A particle in a wavy disc with the harmonics 1, 4 and 6

A hard wall follows (1.5ρ cos t, ρ sin t), with ρ = 1 + 0.3 cos t − 0.05 cos 4t − 0.02 cos 6t. Bound the lowest eigenvalue λ of the continuum −∇² inside.

Bounds, including those on the sums u and v, are rounded outwards (lower ones down, upper ones up). Percentages come from the printed bounds.

The area is 1.569675π, so Faber–Krahn gives λ ≥ 3.684. In polar coordinates, these two sums solve −∇²ψ = k²ψ exactly, for k = 1.96 and 2.02:

u = J₀(1.96r) + 0.64 J₁(1.96r) cos θ + 0.8 J₂(1.96r) cos 2θ + 0.28 J₃(1.96r) cos 3θ − 0.4 J₄(1.96r) cos 4θ + 0.92 J₅(1.96r) cos 5θ − 3.4 J₆(1.96r) cos 6θ
v = J₀(2.02r) + 0.77 J₁(2.02r) cos θ + 0.73 J₂(2.02r) cos 2θ + 0.47 J₃(2.02r) cos 3θ − 0.62 J₄(2.02r) cos 4θ + 0.99 J₅(2.02r) cos 5θ − 2.8 J₆(2.02r) cos 6θ

Along the part of the wall that symmetry doesn't repeat, with each term rounded to three decimals and left out if that gives zero:

t | r, θ | u on the wall | v on the wall
0° | 1.845, 0.0° | −0.393 + 0.057 + 0.354 + 0.112 − 0.089 + 0.084 − 0.102 = 0.023 | −0.401 + 0.033 + 0.309 + 0.194 − 0.148 + 0.101 − 0.098 = −0.010
15° | 1.862, 10.1° | −0.396 + 0.047 + 0.328 + 0.098 − 0.069 + 0.055 − 0.052 = 0.011 | −0.402 + 0.022 + 0.286 + 0.168 − 0.115 + 0.066 − 0.050 = −0.025
30° | 1.816, 21.1° | −0.388 + 0.067 + 0.268 + 0.050 − 0.009 − 0.021 + 0.056 = 0.023 | −0.397 + 0.048 + 0.235 + 0.086 − 0.014 − 0.025 + 0.053 = −0.014
45° | 1.609, 33.7° | −0.308 + 0.149 + 0.149 − 0.018 + 0.043 − 0.048 + 0.047 = 0.014 | −0.333 + 0.154 + 0.135 − 0.032 + 0.073 − 0.058 + 0.045 = −0.016
60° | 1.323, 49.1° | −0.094 + 0.198 − 0.052 − 0.055 + 0.032 − 0.009 − 0.007 = 0.013 | −0.130 + 0.227 − 0.049 − 0.098 + 0.055 − 0.011 − 0.007 = −0.013
75° | 1.096, 68.1° | 0.140 + 0.134 − 0.222 − 0.039 − 0.001 + 0.008 − 0.004 = 0.016 | 0.103 + 0.159 − 0.210 − 0.071 − 0.001 + 0.010 − 0.004 = −0.014
90° | 0.970, 90.0° | 0.281 − 0.264 − 0.011 + 0.003 = 0.009 | 0.247 − 0.251 − 0.020 + 0.003 = −0.021
105° | 0.934, 111.9° | 0.322 − 0.139 − 0.181 + 0.026 − 0.004 − 0.002 = 0.022 | 0.289 − 0.167 − 0.172 + 0.048 − 0.001 − 0.005 − 0.002 = −0.010
120° | 0.980, 130.9° | 0.270 − 0.243 − 0.038 + 0.027 + 0.011 + 0.002 − 0.001 = 0.028 | 0.236 − 0.291 − 0.036 + 0.050 + 0.019 + 0.003 − 0.001 = −0.020
135° | 1.068, 146.3° | 0.170 − 0.303 + 0.115 + 0.008 + 0.011 + 0.008 + 0.005 = 0.014 | 0.134 − 0.360 + 0.109 + 0.014 + 0.019 + 0.010 + 0.005 = −0.069
150° | 1.093, 158.9° | 0.143 − 0.337 + 0.228 − 0.019 − 0.002 + 0.002 + 0.004 = 0.019 | 0.106 − 0.399 + 0.215 − 0.035 − 0.003 + 0.003 + 0.003 = −0.110
165° | 1.009, 169.9° | 0.237 − 0.364 + 0.261 − 0.030 − 0.010 − 0.004 − 0.002 = 0.088 | 0.202 − 0.435 + 0.247 − 0.055 − 0.017 − 0.005 − 0.002 = −0.065
180° | 0.945, 180.0° | 0.310 − 0.372 + 0.255 − 0.030 − 0.010 − 0.005 − 0.003 = 0.145 | 0.277 − 0.447 + 0.242 − 0.054 − 0.018 − 0.006 − 0.003 = −0.009

A fine grid with a bound on the second derivative proves u ≥ 0.0085 and v ≤ −0.0081 on the whole wall. As v(0) = 1, a nodal domain of v lies inside, so λ ≤ 2.02² = 4.0804. If u were negative somewhere inside, that nodal domain would have the level 1.96², and so by Faber–Krahn an area of at least 1.505π. For r ≤ 0.3, |Jₘ(x)| ≤ (x/2)ᵐ/m! gives u ≥ J₀(0.588) − 0.225 > 0. The remaining area 1.479675π is too small. So u is positive, and by Barta λ ≥ 1.96² = 3.8416. Linear programs for the coefficients, which must leave a margin for the gaps in the grid, give:

highest order | lower | upper | gap/upper | time
0 | 1.66 | 6.64 | 75% | 0.2 s
1 | 2.51 | 6.15 | 59% | 0.3 s
2 | 3.73 | 4.50 | 17% | 0.4 s
4 | 3.83 | 4.08 | 6.1% | 0.5 s
7 | 3.90 | 4.03 | 3.2% | 0.7 s
11 | 3.941 | 3.986 | 1.1% | 1.0 s
17 | 3.944 | 3.983 | 0.98% | 1.7 s

The best lower bound, 3.944, beats Faber–Krahn by 7.1%.